Sums of squares for a spin-½ chain of period two with YYX, YY, ZX, X and Z terms

Each cell n ∈ ℤ has two spins ½, with Pauli matrices (Xₙ, Yₙ, Zₙ) and (X′ₙ, Y′ₙ, Z′ₙ), and

H = Σₙ [YₙY′ₙXₙ₊₁ + 0.5 YₙY′ₙ + 2 ZₙX′ₙ + Xₙ + Zₙ].

Bound the ground-state energy per cell, e, by writing H as a constant plus squares.

Bounds are rounded outwards (lower ones down, upper ones up), but values after ≈ are rounded to the nearest. Gaps come from the printed numbers.

Term by term, e ≥ −5.5. Anticommuting terms do better: (Y₁Y′₁X₂ + 0.5Y₂Y′₂ + Z₂)² = 2.25 and (2Z₁X′₁ + X₁)² = 5, so e ≥ −1.5 − √5 ≥ −3.737.

A square A†A has a nonnegative mean, and a Pauli string's lies in [−1, 1]. Write ≃ for equality once summed over translates.
A = 2 + X₂ + 2Z₂X′₂ + Y₁Y′₁X₂ has A†A = 10 + 4X₂ + 2Y₁Y′₁ + 8Z₂X′₂ + 4Y₁Y′₁X₂ ≃ 10 + 4X₁ + 2Y₁Y′₁ + 8Z₁X′₁ + 4Y₁Y′₁X₂.
The summand of H is then ≃ 0.25 A†A − 2.5 + Z₁, so e ≥ −2.5 − 1 = −3.5.

A better choice:
B = 10 + 3X₂ + 9Z₂X′₂ + 3Y₁Y′₁X₂ has B†B = 199 + 60X₂ + 18Y₁Y′₁ + 180Z₂X′₂ + 60Y₁Y′₁X₂ ≃ 199 + 60X₁ + 18Y₁Y′₁ + 180Z₁X′₁ + 60Y₁Y′₁X₂.
C = 12 + 4X₂ + 11Z₂ + 2Y₂Y′₂ + 4Y₁Y′₁X₂ has C†C = 301 + 96X₂ + 264Z₂ + 32Y₁Y′₁ + 48Y₂Y′₂ + 96Y₁Y′₁X₂ ≃ 301 + 96X₁ + 264Z₁ + 80Y₁Y′₁ + 96Y₁Y′₁X₂.
The summand of H is then ≃ (7/660) B†B + (1/264) C†C − 4291/1320 + (1/165) Y₁Y′₁ + (1/11) Z₁X′₁, so e ≥ −4291/1320 − 1/165 − 1/11 = −1473/440 ≈ −3.3477.

Matrix-product states of bond dimension χ give e ≤ −3.28310 (χ = 2) and −3.283686 (χ = 4 to 32). From its unrounded means, the best has ⟨B†B⟩ = 1.77 and ⟨C†C⟩ = 9.48. With their weights these contribute 0.0188 + 0.0359 = 0.0547 to its excess of about 0.0640 over −1473/440, and the leftover strings the rest. The best product state found has −3.162278, which puts the correlation energy at about 0.121408. Gaps to −3.283686 below are fractions of that.

A semidefinite program finds the best squares built from all strings, of limited length, in a window of sites (ordered 1, 1′, 2, …), with leftover terms of H bounded by their size:

most factors | most sites spanned | window | strings | e ≥ | gap | time
1 | 1 | 4 | 13 | −4.275 | 817% | 0.02 s
1 | 1 | 12 | 37 | −4.275 | 817% | 0.04 s
2 | 2 | 4 | 40 | −3.2893 | 4.6% | 0.04 s
2 | 2 | 10 | 112 | −3.2853 | 1.3% | 0.8 s
2 | 3 | 6 | 100 | −3.28401 | 0.27% | 0.4 s
3 | 3 | 4 | 112 | −3.2877 | 3.3% | 0.2 s
3 | 3 | 6 | 208 | −3.283697 | 0.0091% | 4 s
2 | 3 | 10 | 184 | −3.28396 | 0.23% | 7 s

So −3.283697 ≤ e ≤ −3.283686. The lower bound comes from the row (3, 3, 6), by a separate certificate that is not printed. The row (2, 3, 6) falls from −3.28401 to −3.28465 when the squares may not use YₙY′ₙ anywhere, −3.28462 without Xₙ, −3.28448 without YₙZ′ₙ, −3.28436 without YₙX′ₙ, −3.28412 without XₙX′ₙ, −3.28410 without X′ₙX′ₙ₊₁, −3.28409 without X′ₙZₙ₊₁ and −3.28404 without Y′ₙZₙ₊₁. Other strings, which it uses no more than these, were not tested.

uncertified mean | best row's optimum | trial state
YₙY′ₙXₙ₊₁ | −0.147 | −0.147
YₙY′ₙ | −0.199 | −0.199
ZₙX′ₙ | −0.951 | −0.951
Xₙ | −0.227 | −0.227
Zₙ | −0.908 | −0.908